Hydrogen in a hard sphere with a trigonal field

In atomic units and without spin, H = ½p² − 1/r + 0.001(x³ − 3xy²) in the continuum ball r < 6, with ψ = 0 at its wall. Enclose E, the lowest level with L_z ≡ 0 mod 3, odd parity in y and even parity in z. Levels are counted within that sector.

Bounds are rounded outwards (lower ones and floors down, upper ones up). Gaps come from the printed numbers.

Split off U = 0.001(x³ − 3xy²), which is at least −0.216 in the ball. The rest separates, and local energies bound its first levels:
level | orbital (m) | at least | with U = −0.216
1 | 4f (3) | 0.4215 | 0.2055
2 | 6h (3) | 0.9829 | 0.7669
3 | 5f (3) | 1.1933 | 0.9773

Try f = r³(6 − r)Y(3, 3), where Y(ℓ, m) are normalized spherical harmonics with Condon–Shortley signs, taken real and going as sin mφ.
  (x³ − 3xy²)Y(3, 3) = r³[−(4√2145/429)Y(6, 6)], and ⟨r³⟩ = 8910/91.
With ⟨½p²⟩ = 55/72 and ⟨1/r⟩ = 11/48, E ≤ 55/72 − 11/48 ≤ 0.5348, and the variance is 0.3164. Temple's bound E ≥ ⟨H⟩ − variance/(ρ − ⟨H⟩) needs a floor ρ under level 2 but above ⟨H⟩, and 0.7669 is one.

To raise it, replace U by sU − 0.216(1 − s), so that every level rises with s. A floor ρ for one level then stays valid at larger s. There, each negative root of (H − ρ)v = μ(H − ρ)²v in a basis gives a floor ρ + 1/μ for one of the levels below (Lehmann). With 123 polynomials, and each s chosen beforehand from their Ritz values:
s | floor used | new floors, from level 1 | seconds, given the matrices
0.9 | 0.9773 for level 3 | 0.3988, 0.9603 | 0.007
With ρ = 0.9603 as the floor for level 2, the single function f gives E ≥ 0.53472 − 0.3164/0.4256 ≥ −0.21. Four orthogonal functions, each normalized, do better:
function | row of H | row of H² | coefficient
r³(6 − r)Y(3, 3) | 0.53472, 0.36140, −0.04595, 0 | 0.602310, 1.531049, −0.117785, −0.068597 | 100
r³(6 − r)(r − 9/2)Y(3, 3) | 0.36140, 1.59491, −0.03188, −0.03271 | 1.531049, 5.821421, −0.169279, −0.261177 | −26
r⁶(6 − r)Y(6, 6) | −0.04595, −0.03188, 1.68651, 0.94374 | −0.117785, −0.169279, 5.255521, 10.608280 | 4
r⁶(6 − r)(r − 5)Y(6, 6) | 0, −0.03271, 0.94374, 3.78492 | −0.068597, −0.261177, 10.608280, 34.791620 | −1
That mixture has ⟨H⟩ ≈ 4537.46844/10693 ≈ 0.42434, ⟨H²⟩ ≈ 1972.05974/10693 ≈ 0.184425 and variance 0.00436, so 0.4162 ≤ E ≤ 0.4244.

Lehmann's lower bound is Temple's for the best mixture. Here it and Ritz's upper bound use polynomials in r, x, y and z that vanish at the wall, and Δ ≈ 0.562 is the distance to level 2.
degree | functions | Lehmann from 0.7669 | Lehmann from 0.9603 | Ritz | gap/Δ | seconds, given the matrices
4 | 1 | −0.9 | −0.21 | 0.54 | 1.3 | 0.004
5 | 2 | 0.409 | 0.4151 | 0.4233 | 0.015 | 0.004
6 | 4 | 0.4174 | 0.4189 | 0.4216 | 0.0048 | 0.005
7 | 7 | 0.4182 | 0.4193 | 0.4207 | 0.0025 | 0.004
8 | 11 | 0.41998 | 0.42005 | 0.42016 | 2.0e-4 | 0.004
10 | 23 | 0.4201331 | 0.4201360 | 0.4201408 | 8.5e-6 | 0.005
12 | 41 | 0.4201401479 | 0.4201401513 | 0.4201401574 | 1.1e-8 | 0.005

The best function has ⟨x³ − 3xy²⟩ ≈ −2.74 (f has 0), and its largest weights are 0.9984 on Y(3, 3), 0.0015 on Y(6, 6), 9.1e-7 on Y(5, 3) and 8.5e-7 on Y(9, 9) (uncertified).

Scaling the applied field:
factor | steps in s | level 2's floor before | after | lower | upper
0.1 | 0 | 0.9613 | 0.9613 | 0.421495 | 0.421496
0.3 | 1 | 0.9181 | 0.9828 | 0.421386 | 0.421387
0.7 | 1 | 0.8317 | 0.9823 | 0.420838 | 0.420839
1 | 1 | 0.7669 | 0.9603 | 0.420140 | 0.420141
1.3 | 2 | 0.7021 | 0.9809 | 0.419193 | 0.419194